Order of two Bloch levels at M in a hexagonal lattice with space group P6₃mc

A particle in the infinite continuum has H = −∇² + V, with

V = 0.3 C₁ − 0.3 C₂
C₁ = [sin x − sin y − sin(x − y)] sin z
C₂ = sin 2z

The coordinates are the phases bᵢ·r of the cell's reciprocal basis, so ∇² = ∂x² + ∂x∂y + ∂y² + 0.5∂z², with energies in units of ħ²b₁²/2m. Reciprocal vectors G = (h, j, l) have integer entries, and |G|² = h² + hj + j² + 0.5l².

At Bloch vector k = (1/2, 0, 0), sector A is even under (x, y, z) → (x, x − y, z), and odd under (−x, −x + y, z + π). Sector B is even under (−x, −x + y, z + π) and (x, x − y, z). Bound their lowest levels, E_A and E_B, and Δ = E_B − E_A.

Bounds are rounded outwards (lower ones down, upper ones up), and each term in a sum's upper bound is rounded up. Percentages and bounds on Δ come from the printed numbers.

Term by term V ≥ −(0.3×3 + 0.3×1) = −1.2, and subdividing the cell proves V ≥ v = −0.938.

Sector A has symmetrized waves of kinetic energy 0.25, 0.75, 0.75, …, of which six are needed.

function | kinetic energy t | mean square
f₁ = sin(x/2) | 0.25 | 1/2
f₂ = cos(x/2) sin z | 0.75 | 1/4
f₃ = cos(x/2 − y) sin z | 1.25 | 1/4
f₄ = cos(3x/2 − y) sin z + cos(x/2 + y) sin z | 2.25 | 1/2
f₅ = sin(x/2) sin 2z | 2.25 | 1/4
f₆ = cos(3x/2) sin z | 2.75 | 1/4

C₁f₁ = (1/2) f₂ − f₃ + (1/2) f₄ − (1/2) f₆
C₂f₁ = f₅
Vf₁ = 0.15 f₂ − 0.3 f₃ + 0.15 f₄ − 0.3 f₅ − 0.15 f₆

So f₁ has energy θ = 0.25, and squared couplings (after normalization) w₂ = 0.15²/2 = 0.01125, w₃ = 0.3²/2 = 0.045, w₄ = 0.15² = 0.0225, w₅ = 0.3²/2 = 0.045 and w₆ = 0.15²/2 = 0.01125. W = V − v is nonnegative with mean 0.938 in f₁, so Cauchy–Schwarz gives W ≥ |Wf₁⟩⟨Wf₁|/⟨f₁, Wf₁⟩ (Aronszajn). This rank-one term lifts the lowest level of −∇² + v from −0.688 to at least E, for any E between that and the next level, −0.188, at which Σ w/(t + v − E) ≤ 0.938²/(E + 0.688) − 0.938. At E = −0.21 the left side is 0.01125/0.022 + 0.045/0.522 + 0.0675/1.522 + 0.01125/2.022 ≤ 0.512 + 0.087 + 0.045 + 0.006 = 0.650 and the right is at least 0.902, so E_A ≥ −0.21. V averages 0 in f₃, so f₁ + u f₃ has energy (0.25 − 0.3 u + 0.625 u²)/(1 + 0.5 u²), and u = 0.29 gives E_A ≤ 0.21.

Sector B starts at t = 0.25, 0.75, 0.75, …, of which five are needed.

function | t | mean square
g₁ = cos(x/2) | 0.25 | 1/2
g₂ = sin(x/2) sin z | 0.75 | 1/4
g₃ = sin(3x/2 − y) sin z + sin(x/2 + y) sin z | 2.25 | 1/2
g₄ = cos(x/2) sin 2z | 2.25 | 1/4
g₅ = sin(3x/2) sin z | 2.75 | 1/4

C₁g₁ = (1/2) g₂ − (1/2) g₃ + (1/2) g₅
C₂g₁ = g₄
Vg₁ = 0.15 g₂ − 0.15 g₃ − 0.3 g₄ + 0.15 g₅

Here θ = 0.25, and w₂ = 0.15²/2 = 0.01125, w₃ = 0.15² = 0.0225, w₄ = 0.3²/2 = 0.045 and w₅ = 0.15²/2 = 0.01125. Now W has mean 0.938, and E = −0.21 lies between −0.688 and −0.188. The sum is 0.01125/0.022 + 0.0675/1.522 + 0.01125/2.022 ≤ 0.512 + 0.045 + 0.006 = 0.563, against 0.938²/0.478 − 0.938 ≥ 0.902, so E_B ≥ −0.21. V averages 0 in g₂, so g₁ + u g₂ has energy (0.25 + 0.15 u + 0.375 u²)/(1 + 0.5 u²), and u = −0.29 gives E_B ≤ 0.23.

So far −0.42 ≤ Δ ≤ 0.44, which leaves the order open. Now let P project on a sector's n functions of least kinetic energy, listed above or not. Ritz's upper bound ignores the rest. Schur's lower bound keeps the couplings to them, but lowers V to −0.938 among them. Aronszajn's lowers W = V + 0.938 ≥ 0 to WP(PWP)⁻¹PW, and also bounds the second level, which Temple's inequality needs.

sector | n | Ritz (upper) | Schur | Aronszajn | Temple | (upper − best lower)/splitting | time
A | 1 | 0.25 | −0.23 | −0.21 | no bound | 1284% | 4 ms
A | 3 | 0.23 | 0.01 | 0.04 | −1.22 | 530% | 5 ms
A | 11 | 0.1504 | 0.1405 | 0.1410 | 0.1034 | 26% | 6 ms
A | 30 | 0.14363 | 0.14341 | 0.14341 | 0.14090 | 0.61% | 8 ms
A | 66 | 0.1434396 | 0.1434384 | 0.1434384 | 0.1434120 | 0.0033% | 13 ms
A | 151 | 0.14343855 | 0.14343854 | 0.14343854 | 0.14343828 | 2.8×10⁻⁵% | 52 ms
B | 1 | 0.25 | −0.22 | −0.21 | no bound | 1284% | 4 ms
B | 4 | 0.222 | 0.149 | 0.155 | −0.179 | 187% | 6 ms
B | 10 | 0.1861 | 0.1759 | 0.1764 | 0.1158 | 27% | 6 ms
B | 24 | 0.17951 | 0.17922 | 0.17923 | 0.17433 | 0.78% | 7 ms
B | 56 | 0.1792697 | 0.1792674 | 0.1792674 | 0.1791950 | 0.0064% | 13 ms
B | 128 | 0.17926761 | 0.17926759 | 0.17926759 | 0.17926718 | 5.6×10⁻⁵% | 37 ms

Hence 0.03582904 ≤ Δ ≤ 0.03582907, and A is lower. Among all the levels at this k (uncertified), E_A is band 1 and E_B is band 2.

First-order perturbation theory gives Δ = 0, missing the splitting. Second order gives 0.25 − 0.01125/0.5 − 0.045/1 − 0.0675/2 − 0.01125/2.5 ≈ 0.14425 for A, which is provably too high, by about 2.3% of |Δ|. For B it gives 0.25 − 0.01125/0.5 − 0.0675/2 − 0.01125/2.5 ≈ 0.18925, which is provably too high, by about 28% of |Δ|.

Against E_B ≈ 0.17927, at n = 10 the Ritz value, 0.18604, is 0.00677 too high and the Schur bound, 0.17594, is 0.00333 too low. The omitted part of the state has mean kinetic energy 3.0 and mean potential −0.09 (uncertified), where the bound assumes −0.938. Giving every omitted function the least of their kinetic energies, 2.75, makes the Schur bound 0.17387, which multiplies its error by 1.6. Using the floor −1.2 instead makes the Schur bound 0.17414, which multiplies its error by 1.5.